Does a stack of five dielectric layers reflect at every angle up to 60°?

An infinite stack of period 1 has thicknesses d = 0.2, 0.05, 0.3, 0.25 and 0.2 and permittivities ε = 5, 8, 12.5, 10 and 2. Let ν be the period over the vacuum wavelength, and λ = (2πν)². Light that has angle θ in vacuum obeys −(p u′)′ = λ w u, with p = 1 and w = ε − sin²θ for TE waves, or p = 1/ε and w = 1 − sin²θ/ε for TM waves. The first gap runs from ν₁ to ν₂. Is any frequency in it for both polarizations and all θ ≤ 60°?

Bounds are rounded outwards (lower ones down, upper ones up). Percentages come from the printed numbers.

As θ grows w falls, so by min–max every edge rises, and only ν₂ at 0° and ν₁ at 60° matter. At 0° the two polarizations have the same bands, so start there with TE. The edges are the two lowest antiperiodic eigenvalues λⱼ = 1/xⱼ, and by Hadamard's theorem the period's transfer matrix has (2 + tr T)/4 = Π(1 − λxⱼ). A layer with r = d/p, m = wd and φ² = λrm multiplies (u, pu′) by [[cos φ, r sin φ/φ], [−λm sin φ/φ, cos φ]]. The running product T is a power series with exact rational coefficients, shown here cut short and rounded:

through layer | r | m | T₁₁ | T₁₂ | T₂₁ | T₂₂
1 | 0.2 | 1 | 1 − 0.1λ + 0.0016667λ² | 0.2 − 0.0066667λ | −λ + 0.033333λ² | 1 − 0.1λ + 0.0016667λ²
2 | 0.05 | 0.4 | 1 − 0.16λ + 0.0045167λ² | 0.25 − 0.013833λ | −1.4λ + 0.084667λ² | 1 − 0.19λ + 0.0056167λ²
3 | 0.3 | 3.75 | 1 − 1.1425λ + 0.25140λ² | 0.55 − 0.26771λ | −5.15λ + 2.1753λ² | 1 − 1.69λ + 0.39288λ²
4 | 0.25 | 2.5 | 1 − 2.7425λ + 1.3026λ² | 0.8 − 0.888125λ | −7.65λ + 6.9013λ² | 1 − 3.3775λ + 1.7498λ²
5 | 0.2 | 0.4 | 1 − 4.3125λ + 2.8133λ² | 1 − 1.5983λ | −8.05λ + 8.3097λ² | 1 − 3.7375λ + 2.2447λ²

The full, unrounded product has
(2 + tr T)/4 ≈ 1 − 2.0125 λ + 1.26449 λ² − 0.315053 λ³ + 0.0419210 λ⁴ − 0.00346416 λ⁵ + …

The xⱼ are the Green's operator's eigenvalues, all positive, and Newton's identities give its traces sₙ = Σ xⱼⁿ:
s₁ = Σr Σm/4 = 1×8.05/4 = 2.0125
s₂ ≈ 2.0125 s₁ − 1.26449 × 2 ≈ 1.52118
s₃ ≈ 2.0125 s₂ − 1.26449 s₁ + 0.315053 × 3 ≈ 1.46175
s₄ ≈ 2.0125 s₃ − 1.26449 s₂ + 0.315053 s₁ − 0.0419210 × 4 ≈ 1.48462
s₅ ≈ 2.0125 s₄ − 1.26449 s₃ + 0.315053 s₂ − 0.0419210 s₁ + 0.00346416 × 5 ≈ 1.55164

Since x₁ ≤ s₁, ν₁ ≥ 0.112 (Lyapunov, Krein). The ratio sₙ/sₙ₋₁ bounds x₁ from below, being a weighted mean of the xⱼ. Likewise the roots of (s₃ − xs₂)(s₅ − xs₄) = (s₄ − xs₃)² are Ritz values, and bound x₁ and x₂ from below. From these s₂ to s₅, x² − 1.5632x + 0.52616 ≈ 0, so x₁ ≥ 1.0726 and x₂ ≥ 0.490. Each leaves less of s₅ for the other: x₁⁵ + x₂⁵ ≤ s₅, with x₂ ≤ x₁, gives x₁ ≤ 1.0879 and x₂ ≤ 0.667. The exact traces confirm all four. Without rounding, in terms of ν = 1/(2π√x), and ending at other traces, against a true gap of about 0.05677 (uncertified, from the roots of 2 + tr T):

last trace | ν₁ | ν₂ | share of the gap proved
1 | ≥ 0.112 | ≥ 0.158 | none
2 | [0.143, 0.184] | ≥ 0.170 | none
3 | [0.149, 0.163] | ≥ 0.174 | 19.4%
4 | [0.1515, 0.1569] | [0.180, 0.367] | 40.7%
5 | [0.1525, 0.1537] | [0.194, 0.228] | 71.0%
6 | [0.15291, 0.15302] | [0.2061, 0.2121] | 93.5%
7 | [0.1529475, 0.1529557] | [0.20914, 0.21007] | 99.0%
8 | [0.1529502, 0.1529510] | [0.20963, 0.20978] | 99.8%
9 | [0.1529504, 0.1529506] | [0.209709, 0.209731] | 99.98%

For TM at 60°:

through layer | r | m | T₁₁ | T₁₂ | T₂₁ | T₂₂
1 | 1 | 0.17 | 1 − 0.085λ + 0.0012042λ² | 1 − 0.028333λ | −0.17λ + 0.0048167λ² | 1 − 0.085λ + 0.0012042λ²
2 | 0.4 | 0.0453125 | 1 − 0.16206λ + 0.0041203λ² | 1.4 − 0.072604λ | −0.21531λ + 0.010346λ² | 1 − 0.139375λ + 0.0034089λ²
3 | 3.75 | 0.282 | 1 − 1.4982λ + 0.31751λ² | 5.15 − 1.9964λ | −0.49731λ + 0.21960λ² | 1 − 1.0629λ + 0.21376λ²
4 | 2.5 | 0.23125 | 1 − 3.0306λ + 1.4333λ² | 7.65 − 6.3833λ | −0.72856λ + 0.73210λ² | 1 − 2.5429λ + 1.1114λ²
5 | 0.4 | 0.125 | 1 − 3.3470λ + 1.8044λ² | 8.05 − 7.5951λ | −0.85356λ + 1.1302λ² | 1 − 3.5242λ + 1.9809λ²

The full, unrounded product has
(2 + tr T)/4 ≈ 1 − 1.7177945 λ + 0.94634266 λ² − 0.20749268 λ³ + 0.024334382 λ⁴ − 0.0017741995 λ⁵ + …

s₁ = Σr Σm/4 = 8.05×0.8535625/4 = 1.71779453125
s₂ ≈ 1.7177945 s₁ − 0.94634266 × 2 ≈ 1.0581327
s₃ ≈ 1.7177945 s₂ − 0.94634266 s₁ + 0.20749268 × 3 ≈ 0.81451033
s₄ ≈ 1.7177945 s₃ − 0.94634266 s₂ + 0.20749268 s₁ − 0.024334382 × 4 ≈ 0.65689751
s₅ ≈ 1.7177945 s₄ − 0.94634266 s₃ + 0.20749268 s₂ − 0.024334382 s₁ + 0.0017741995 × 5 ≈ 0.54423338

From these s₂ to s₅, x² − 1.289461x + 0.3717701 ≈ 0, so x₁ ≥ 0.85427 and x₂ ≥ 0.435. Then x₁ ≤ 0.88031 and x₂ ≤ 0.617. The exact traces confirm all four. Without rounding, in terms of ν = 1/(2π√x), and ending at other traces, against a true gap of about 0.04685:

last trace | ν₁ | ν₂ | share of the gap proved
1 | ≥ 0.121 | ≥ 0.171 | none
2 | [0.156, 0.203] | ≥ 0.186 | none
3 | [0.164, 0.182] | ≥ 0.188 | 12.8%
4 | [0.1677, 0.1764] | [0.192, 0.427] | 33.3%
5 | [0.1696, 0.1722] | [0.202, 0.242] | 63.6%
6 | [0.17045, 0.17076] | [0.2136, 0.2205] | 91.4%
7 | [0.170565, 0.170593] | [0.2168, 0.2179] | 98.6%
8 | [0.1705750, 0.1705774] | [0.21734, 0.21749] | 99.8%
9 | [0.1705758, 0.1705761] | [0.217413, 0.217434] | 99.97%

So ν₁ at 60° lies in [0.1705758, 0.1705761] for TM, and nine traces likewise put it in [0.15858, 0.15859] for TE, against [0.209709, 0.209731] for ν₂ at 0°. Hence 0.1705761 < ν < 0.209709 is in the gap throughout, which is 69% of the gap proved at 0°.